A quantum Hall bilayer at total filling 1/2 of the lowest Landau level, with bare Coulomb repulsion

Spin-polarized electrons, half in each of two infinite planes, are confined to the lowest Landau level, at total filling ν = 1/2, with no tunnelling. Lengths are in magnetic lengths ℓ, and energies in e²/ℓ. The pair potential is v(r) = 1/r, with transform v̂(k) = 2π/k. Between the layers it is v_o = v(√(r² + d²)), for separations d = 0.6, 1.5 and 3. We bound ε, the least interaction energy per particle less the uniform mean field, in this projected model.

Bounds are rounded outwards: lower ones and their terms down, and upper ones (the trial states' energies) up. Gaps and percentages come from the printed numbers.

A particle has on average aₘ ≥ 0 partners of relative angular momentum m in its own layer, and bₘ ≥ 0 in the other. The guiding centres Rⱼ have three nonnegative structure factors s = ⟨|Σⱼσⱼ exp(ik·Rⱼ)|²⟩/N, averaged over angles. In s₊, σ = 1 and the mean density's peak is removed; in s₋, σ = ±1 by layer; and in sₓ, σ flips the layer. With [f] = ∫s f exp(−x/2) dx, x = k² and Laguerre's Lₘ(x),

aₘ = 1/2 − 2(−1)ᵐ + ([Lₘ]₊ + [Lₘ]₋)/2, bₘ = 1/2 + ([Lₘ]₊ − [Lₘ]₋)/2, [Lₘ]ₓ = (−1)ᵐ(2 − bₘ).

The last relation holds because swapping a pair's labels is, by the statistics, swapping its positions. Likewise aₘ = 0 for even m. With U_± = (v̂ ± v̂_o)/(8π), ε = ε₀ + ([U₊]₊ + [U₋]₋)/2, where ε₀ = −½∫(U₊ + U₋) exp(−x/2) dx = −0.62666, rounded down. Since s ≥ 0, any W ≤ U has [W] ≤ [U], and any Y ≥ 0 has [Y] ≥ 0. A certificate is a W whose moment the constraints bound from below. Interval arithmetic proves each inequality for all x > 0.

d = 0.6.
W₊ = 0.24L₀ + 0.03L₁ = 0.27 − 0.03x ≤ U₊
W₋ = 0.11L₀ + 0.01L₁ = 0.12 − 0.01x ≤ U₋

x | 0.5 | 1 | 2 | 4 | 7 | 10 | 15
U₊ | 0.5849 | 0.3872 | 0.2524 | 0.1626 | 0.1138 | 0.0909 | 0.0709
W₊ | 0.2550 | 0.2400 | 0.2100 | 0.1500 | 0.0600 | −0.0300 | −0.1800
U₋ | 0.1222 | 0.1128 | 0.1011 | 0.0874 | 0.0752 | 0.0672 | 0.0582
W₋ | 0.1150 | 0.1100 | 0.1000 | 0.0800 | 0.0500 | 0.0200 | −0.0300

So [W₊]₊ + [W₋]₋ = 0.62 − 0.54ν + 0.13b₀ + 0.04a₁ + 0.02b₁, and ε ≥ −0.6267 + 0.1750 = −0.4517.

d = 1.5.
W₊ = 0.2L₀ + 0.025L₁ = 0.225 − 0.025x ≤ U₊
W₋ = 0.18L₀ + 0.025L₁ = 0.205 − 0.025x ≤ U₋

x | 0.5 | 1 | 2.3 | 3.5 | 7 | 10 | 15
U₊ | 0.4760 | 0.3058 | 0.1818 | 0.1417 | 0.0963 | 0.0797 | 0.0647
W₊ | 0.2125 | 0.2000 | 0.1675 | 0.1375 | 0.0500 | −0.0250 | −0.1500
U₋ | 0.2311 | 0.1942 | 0.1479 | 0.1256 | 0.0927 | 0.0784 | 0.0644
W₋ | 0.1925 | 0.1800 | 0.1475 | 0.1175 | 0.0300 | −0.0450 | −0.1700

So [W₊]₊ + [W₋]₋ = 0.66 − 0.45ν + 0.02b₀ + 0.05a₁, and ε ≥ −0.62666 + 0.21750 = −0.40916.

d = 3.
W₊ = 0.2L₀ + 0.03L₁ = 0.23 − 0.03x ≤ U₊
W₋ = W₊ ≤ U₋

x | 0.5 | 1 | 2.6 | 2.8 | 4 | 7 | 10 | 15
U₊ | 0.3959 | 0.2624 | 0.1563 | 0.1504 | 0.1253 | 0.0945 | 0.0791 | 0.0646
W₊ | 0.2150 | 0.2000 | 0.1520 | 0.1460 | 0.1100 | 0.0200 | −0.0700 | −0.2200
U₋ | 0.3112 | 0.2376 | 0.1538 | 0.1484 | 0.1247 | 0.0945 | 0.0791 | 0.0645

So [W₊]₊ + [W₋]₋ = 0.68 − 0.46ν + 0.06a₁, and ε ≥ −0.62666 + 0.22500 = −0.40166.

Upper bounds come from Hartree–Fock states. In a coherent one every electron is in the layers' even superposition, and in a staggered one each layer has its own shifted copy of the pattern.

State | d = 0.6 | d = 1.5 | d = 3
coherent uniform occupation | −0.259 | −0.2211 | −0.1947
coherent stripes | −0.375 (period 4.1) | −0.3259 (period 4.2) | −0.2858 (period 4.2)
coherent triangular Wigner crystal | −0.384 | −0.3344 | −0.2931
coherent triangular crystal of 2-particle bubbles | −0.378 | −0.3295 | −0.2892
staggered stripes | −0.371 (period 7.7) | −0.3285 (period 5.7) | −0.3174 (period 4.8)
staggered triangular Wigner crystal | −0.371 | −0.3571 | −0.3519
staggered square Wigner crystal | −0.383 | −0.3600 | −0.3502

Optimized lower bounds follow, first from the pair constraints up to a given m, and last with one group of them left out.

Constraints | d = 0.6 | d = 1.5 | d = 3 | Time
s ≥ 0 alone | −0.627 | −0.6267 | −0.6267 | –
m ≤ 1 | −0.445 | −0.4068 | −0.3977 | 0.1 s
m ≤ 3 | −0.442 | −0.3955 | −0.3781 | 0.3 s
m ≤ 5 | −0.442 | −0.3955 | −0.3759 | 0.2 s
m ≤ 7 | −0.441 | −0.3953 | −0.3759 | 0.3 s
m ≤ 11 | −0.441 | −0.3949 | −0.3757 | 0.4 s
m ≤ 15 | −0.441 | −0.3947 | −0.3756 | 0.7 s
m ≤ 19 | −0.440 | −0.3947 | −0.3755 | 1 s
m ≤ 19 without the statistics' zeros | −0.441 | −0.3947 | −0.3758 | –
m ≤ 18 without aₘ ≥ 0 | −0.460 | −0.4375 | −0.4332 | –
m ≤ 19 without bₘ ≥ 0 | −0.480 | −0.4032 | −0.3768 | –
m ≤ 19 without sₓ ≥ 0 | −0.441 | −0.3947 | −0.3755 | –

With gaps relative to the best trial energy:
At d = 0.6, −0.440 ≤ ε ≤ −0.384 (15%).
At d = 1.5, −0.3947 ≤ ε ≤ −0.3600 (9.6%).
At d = 3, −0.3755 ≤ ε ≤ −0.3519 (6.7%).

The first amplitudes at the relaxations' optima are uncertified, and 0 means under 0.0005.

m | 0 | 1 | 2 | 3 | 4 | 5 | 6 | 7
pseudopotential Vₘ in a layer | 0.886 | 0.443 | 0.332 | 0.277 | 0.242 | 0.218 | 0.200 | 0.186
d = 0.6, Vₘ across | 0.651 | 0.417 | 0.323 | 0.272 | 0.239 | 0.216 | 0.198 | 0.184
d = 0.6, aₘ | 0 | 0 | 0 | 1.09 | 0 | 0.54 | 0 | 0
d = 0.6, bₘ | 0 | 0 | 0.27 | 3.55 | 0.59 | 0 | 0 | 0
d = 1.5, Vₘ across | 0.449 | 0.347 | 0.289 | 0.252 | 0.225 | 0.206 | 0.191 | 0.178
d = 1.5, aₘ | 0 | 0 | 0 | 0 | 0 | 2.03 | 0 | 2.05
d = 1.5, bₘ | 0 | 0 | 1.12 | 2.93 | 0 | 0 | 0 | 0
d = 3, Vₘ across | 0.285 | 0.251 | 0.226 | 0.207 | 0.192 | 0.180 | 0.169 | 0.161
d = 3, aₘ | 0 | 0 | 0 | 0 | 0 | 0.69 | 0 | 5.22
d = 3, bₘ | 0 | 0 | 2.24 | 1.23 | 0 | 0 | 0 | 0.15